Ising ring of seven spins with a mode that stretches one bond and shortens another

With Pauli matrices X, Y, Z, and no cut-off on the quanta, whose energy is the unit,
H = h + a†a + gV(a + a†), g = 0.6,
h = 0.25(X₁ + X₂ + X₃ + X₄ + X₅ + X₆ + X₇) − 0.25(Z₁Z₂ + Z₁Z₇ + Z₂Z₃ + Z₃Z₄ + Z₄Z₅ + Z₅Z₆ + Z₆Z₇),
V = Z₁Z₇ − Z₃Z₄.
Enclose the lowest energy E.

Bounds are rounded outwards (lower ones down, upper ones up). Gaps come from the printed numbers.

h has the lowest level −2.247. With |A|² = A†A, dropping |a + gV|² leaves h − 0.36V² ≥ −3.048, where
V² = 2 − 2Z₁Z₃Z₄Z₇.
The bound ignores the commutators
C = [h, V] = −0.5i(Y₁Z₇ + Z₁Y₇ − Y₃Z₄ − Z₃Y₄),
D = [V, C] = −X₁ − X₃ − X₄ − X₇,
C†C = 1 + 0.5(X₁X₇ + X₃X₄) − 0.5(Y₁Y₃Z₄Z₇ + Y₁Z₃Y₄Z₇ + Z₁Y₃Z₄Y₇ + Z₁Z₃Y₄Y₇).

Eigenstates have ⟨[H, Va]⟩ = ⟨(C − V)a − gV²⟩ = 0. Adding cg times this and its adjoint turns the square into |a + g(1 − c)V − gcC|², and leaves h − g²[(1 + c²)V² − c(1 − c)D + c²C†C]. Its lowest level, a lower bound on E for any c, is at least −2.974 at c = 0.1, −2.957 at 0.15, −2.954 at 0.2, −2.963 at 0.25 and −2.985 at 0.3 (near the best of eleven values tried, 60 ms in all). For c = 0.2 the operator is
h − 0.3744V² + 0.0576D − 0.0144C†C = −0.7632 + 0.1924(X₁ + X₃ + X₄ + X₇) + 0.25(X₂ + X₅ + X₆) − 0.25(Z₁Z₂ + Z₁Z₇ + Z₂Z₃ + Z₃Z₄ + Z₄Z₅ + Z₅Z₆ + Z₆Z₇) − 0.0072(X₁X₇ + X₃X₄) + 0.0072(Y₁Y₃Z₄Z₇ + Y₁Z₃Y₄Z₇ + Z₁Y₃Z₄Y₇ + Z₁Z₃Y₄Y₇) + 0.7488Z₁Z₃Z₄Z₇.

The adiabatic bound works with the coordinate q = (a + a†)/2 instead. The zero-point energy of an oscillator of frequency κ gives a†a ≥ (1 − κ²)q² − (1 − κ)/2, and what is left can be minimized at each q. The lowest level of h + 1.2qV is concave in q, so it lies above its chords, and its slope is at most 2.4 in size. At q = 0, ±0.2, …, ±1.4 it is at least −2.247, −2.313, −2.536, −2.888, −3.303, −3.744, −4.199, −4.662. With κ = 0.2 the worst piece is −1.469 − 2.275q + 0.96q² − 0.4, at q ≈ 1.185, so E ≥ −3.217. A finer and wider grid gives −3.217 at κ = 0.2, and a coherent state at q = 1.15 gives E ≤ −2.761.

Ritz gives −2.497 with 1 quantum, −2.662 with 2, −2.800 with 4 and −2.823336 with 8. From below, E ≥ x if every 128×128 pivot Fₙ = h + n − x − (n + 1)g²VFₙ₊₁⁻¹V is positive, where a completed square shows Fₙ ≥ n/2 for large n. With that and Ritz at 19 quanta, E is in [−2.8233955, −2.8233954] (0.3 s). Relative to the shift from h's level (≈ 0.576) the gaps are 39% (square), 23% (commutator) and 68% (adiabatic).

uncertified means | h | V² | D | C†C
lowest level at c = 0 | −1.93 | 3.11 | 2.83 | 0.89
at c = 0.2 | −1.83 | 3.34 | 2.45 | 0.75
Ritz state, with ⟨a†a⟩ ≈ 1.0 | −1.62 | 3.48 | 1.60 | 1.58

As g varies, with the lower bounds on the left:
g | square | commutator (c) | adiabatic (κ) | E | coherent state
0.15 | −2.274 | −2.267 (0.25) | −2.277 (0.94) | [−2.260, −2.259] | −2.246
0.3 | −2.374 | −2.341 (0.25) | −2.389 (0.75) | [−2.309, −2.308] | −2.246
0.45 | −2.607 | −2.534 (0.25) | −2.654 (0.35) | [−2.443, −2.442] | −2.255
0.6 | −3.048 | −2.954 (0.2) | −3.217 (0.2) | [−2.824, −2.823] | −2.761
0.9 | −4.635 | −4.569 (0.1) | −4.977 (0.1) | [−4.499, −4.498] | −4.493
1.2 | −7.067 | −7.032 (0.05) | −7.483 (0.05) | [−6.995, −6.994] | −6.993